Beyond T2 with three-electron density matrices: pyridazine (C₄H₄N₂) with C1–H1 at 1.6 Å, (6e, 6o)

The model geometry is planar C2v, with these bond lengths in Å: C1–C2 1.38; C1–C4, C2–C3 1.39; C3–N1, C4–N2 1.32; N1–N2 1.30; C1–H1, C2–H2 1.08; C3–H3, C4–H4 1.08. Angles: C4–C1–C2 117°, H1–C1–C2 122°, H4–C4–C1 122°. From there C1–H1 is set to 1.6 Å, the pieces moving rigidly. H is the Coulomb Hamiltonian of 6 electrons in the 6 natural orbitals of a ¹A′ CASSCF/6-31G solution, with 18 inner orbitals (16 a′, 2 a″) kept full. This finite model is defined by its integrals in double precision, and its lower bounds say nothing about the continuum.

Orbitals (Cs labels; main atomic weights):
1 (a′): σ(C1–C2); C2 2p 40%, C1 2p 33%
2 (a″): π(C1–C2); C1 2p 45%, C2 2p 39%
3 (a′): σ(C1–H1); H1 1s 47%, C1 2p 40%
4 (a′): σ*(C1–H1); H1 1s 52%, C1 2p 31%
5 (a″): π*(C1–C2); C1 2p 46%, C2 2p 39%
6 (a′): σ*(C1–C2); C1 2p 31%, C2 2p 29%, C2 2s 20%

The determinant Φ with occupations |222000⟩ lies at −262.4334 hartree. E is H's lowest singlet eigenvalue, in millihartree (mEh) from there, and −E will be called the correlation energy. How much of the gap that the two-electron conditions leave do the four three-electron conditions close, and which of them matter?

Energy bounds are rounded outwards (lower ones down, upper ones up). The gaps and percentages that follow come from the printed numbers.

⟨H⟩ is linear in the one- and two-electron density matrices (the moments), so its minimum under conditions that every state obeys is a lower bound, here certified in interval arithmetic. The minimizing moments are called the optimum. With annihilators a, occupations n = a†a and their total N, ⟨B†B⟩ ≥ 0 for any linear combination B of monomials aa (D), a†a† (Q) or a†a (G). For aaa (T1) or a†aa (T2), the three-electron terms cancel in ⟨B†B + BB†⟩ ≥ 0. The moments are spin-invariant, and obey the sum rules ⟨X(N − 6)⟩ = ⟨XS_z⟩ = 0 for X = 1 or a†a.

Full CI (95 ¹A′ functions) gives a state Ψ with the leading weights |222000⟩ 0.929, |220200⟩ 0.036, |202020⟩ 0.015, |112011⟩ 0.0078, |211110⟩ 0.0040, |022002⟩ 0.0035. Ψ proves E ≤ −84.6237 and is numerically exact, so a lower bound's gap to that is its own slack. With two-electron moments alone:
conditions | E ≥ | gap | gap over −E | seconds
DQG | −89.68 | 5.0563 | 6.0% | 0.1
DQG+T1 | −85.824 | 1.2003 | 1.4% | 0.2
DQG+T1+T2 | −84.845 | 0.2213 | 0.26% | 0.8

T1 and T2 each ask only that a sum of two squares be positive. With three-electron moments as further unknowns, each square can be held positive alone: ⟨B†B⟩ ≥ 0 for B of type aaa (D3) and a†a†a† (Q3), which add up to T1, and a†aa (E3) and a†a†a (F3), which add up to T2. The sum rules, now also with X = a†a†aa, tie the 20 electron triples to the 15 pairs. The unknowns grow from 204 to 1,579, and the new conditions are matrices of these sizes, by spatial symmetry.
operators | a′ | a″
D3, Q3, spin 1/2 | 36 | 34
D3, Q3, spin 3/2 | 8 | 12
E3, F3, spin 1/2 | 112 | 104
E3, F3, spin 3/2 | 44 | 46

Each line below adds some of them to DQG+T1+T2. An eigenvalue is the least value of a condition's mean square over B with coefficients of norm 1, and the last column has those below −10⁻⁵ of the conditions left out, at the optimum found. That optimum is uncertified. Its three-electron moments do not enter ⟨H⟩ and need not be unique, so one violated inequality can sometimes be mended at no cost, even where the whole condition cannot.
added | E ≥ | gap over −E | share of the DQG+T1+T2 gap closed | seconds | eigenvalues
D3 and Q3 | −84.845 | 0.26% | 0% | 5.0 | E3 −0.0018, F3 −0.0020
E3 | −84.6435 | 0.023% | 91% | 6.1 | Q3 −0.00015, F3 −0.00022
F3 | −84.6496 | 0.031% | 88% | 6.8 | D3 −0.00023, E3 −0.00035
E3 and F3 | −84.6275 | 0.0045% | 98% | 7.9 | –
all four | −84.6274 | 0.0044% | 98% | 8.2 | –

With D3 and Q3, the optimum violates F3, for example on orbitals 1 [σ(C1–C2)], 2 [π(C1–C2)], 3 [σ(C1–H1)], 4 [σ*(C1–H1)] and 5 [π*(C1–C2)]. Take B₁ = a†₁↑a†₄↑a₃↓, B₂ = a†₂↑a†₅↑a₁↓ and B₃ = a†₁↑a†₃↑a₄↓.
rounded mean of | Ψ | optimum
B₁†B₁ = (1−n₁↑)n₃↓(1−n₄↑) = n₃↓ − n₁↑n₃↓ − n₃↓n₄↑ + n₁↑n₃↓n₄↑ | 0.00795 | 0.00814
B₂†B₂ = n₁↓(1−n₂↑)(1−n₅↑) | 0.00103 | 0.00109
B₃†B₃ = (1−n₁↑)(1−n₃↑)n₄↓ | 0.00038 | 0.00029
B₁†B₂ = a†₃↓a₄↑a₁↑a†₂↑a†₅↑a₁↓ = a†₂↑a†₃↓a†₅↑a₄↑a₁↓a₁↑ | −0.00035 | −0.00025
B₁†B₃ = −(1−n₁↑)a†₃↑a†₃↓a₄↓a₄↑ | 0.00167 | 0.00156
B₂†B₃ = a†₁↓a₅↑a₂↑a†₁↑a†₃↑a₄↓ = a†₁↑a†₁↓a†₃↑a₅↑a₄↓a₂↑ | −0.00005 | −0.00033
For B = B₁ − B₂ − 5B₃, the last column gives ⟨B†B⟩ = 0.00814 + 0.00109 + 25×0.00029 + 2×0.00025 − 10×0.00156 − 10×0.00033 = −0.00192, against 0.00198 in Ψ. T2 lets this pass, because the optimum's ⟨BB†⟩ is about 22, which makes up for it. Imposing this 3×3 block alone gains next to nothing.

With F3, the optimum violates E3, for example on orbitals 1 [σ(C1–C2)], 2 [π(C1–C2)], 3 [σ(C1–H1)], 4 [σ*(C1–H1)], 5 [π*(C1–C2)] and 6 [σ*(C1–C2)]. Take B₁ = a†₅↓a₃↓a₃↑, B₂ = a†₅↓a₄↓a₄↑, B₃ = a†₅↓a₆↓a₁↑ and B₄ = a†₂↓a₆↓a₆↑.
rounded mean of | Ψ | optimum
B₁†B₁ = n₃↑n₃↓(1−n₅↓) = n₃↑n₃↓ − n₃↑n₃↓n₅↓ | 0.936996 | 0.936957
B₂†B₂ = n₄↑n₄↓(1−n₅↓) | 0.036952 | 0.036933
B₃†B₃ = n₁↑(1−n₅↓)n₆↓ | 0.003471 | 0.003452
B₄†B₄ = (1−n₂↓)n₆↑n₆↓ | 0.000365 | 0.000401
B₁†B₂ = (1−n₅↓)a†₃↑a†₃↓a₄↓a₄↑ | −0.185558 | −0.185579
B₁†B₃ = (1−n₅↓)a†₃↑a†₃↓a₆↓a₁↑ | 0.000003 | −0.000001
B₁†B₄ = a†₃↑a†₃↓a₅↓a†₂↓a₆↓a₆↑ = −a†₂↓a†₃↑a†₃↓a₆↓a₆↑a₅↓ | −0.000087 | −0.000073
B₂†B₃ = (1−n₅↓)a†₄↑a†₄↓a₆↓a₁↑ | −0.000010 | −0.000017
B₂†B₄ = a†₄↑a†₄↓a₅↓a†₂↓a₆↓a₆↑ = −a†₂↓a†₄↑a†₄↓a₆↓a₆↑a₅↓ | −0.000002 | 0.000221
B₃†B₄ = n₆↓a†₁↑a†₂↓a₆↑a₅↓ | 0.000831 | 0.000879
For B = B₁ + 5B₂ + B₃ − 5B₄, the last column gives ⟨B†B⟩ = 0.936957 + 25×0.036933 + 0.003452 + 25×0.000401 − 10×0.185579 − 2×0.000001 + 10×0.000073 − 10×0.000017 − 50×0.000221 − 10×0.000879 = −0.001313, against 0.010378 in Ψ. T2 lets this pass, because the optimum's ⟨BB†⟩ is about 24, which makes up for it. Imposing this 4×4 block alone gains next to nothing.

The optima can be compared with Ψ. In this selection, n with no arrow counts both spins, and S is an orbital's spin.
rounded mean of | Ψ | all four | DQG+T1+T2 | DQG
n₁ | 1.981 | 1.981 | 1.981 | 1.979
n₂ | 1.955 | 1.955 | 1.954 | 1.947
n₃ | 1.918 | 1.918 | 1.918 | 1.916
n₄ | 0.082 | 0.082 | 0.082 | 0.085
n₅ | 0.045 | 0.045 | 0.046 | 0.053
n₆ | 0.019 | 0.019 | 0.019 | 0.020
a†₄↑a†₄↓a₃↓a₃↑ | −0.190 | −0.190 | −0.190 | −0.195
a†₅↑a†₅↓a₂↓a₂↑ | −0.123 | −0.123 | −0.124 | −0.132
a†₆↑a†₆↓a₁↓a₁↑ | −0.061 | −0.061 | −0.062 | −0.067
S₂·S₅ | −0.006 | −0.006 | −0.006 | −0.006
S₁·S₆ | −0.006 | −0.006 | −0.005 | −0.006

So −84.6274 ≤ E ≤ −84.6237. The three-electron conditions divide the gap by about 0.2213/0.0037 = 60, for 10 times the run time.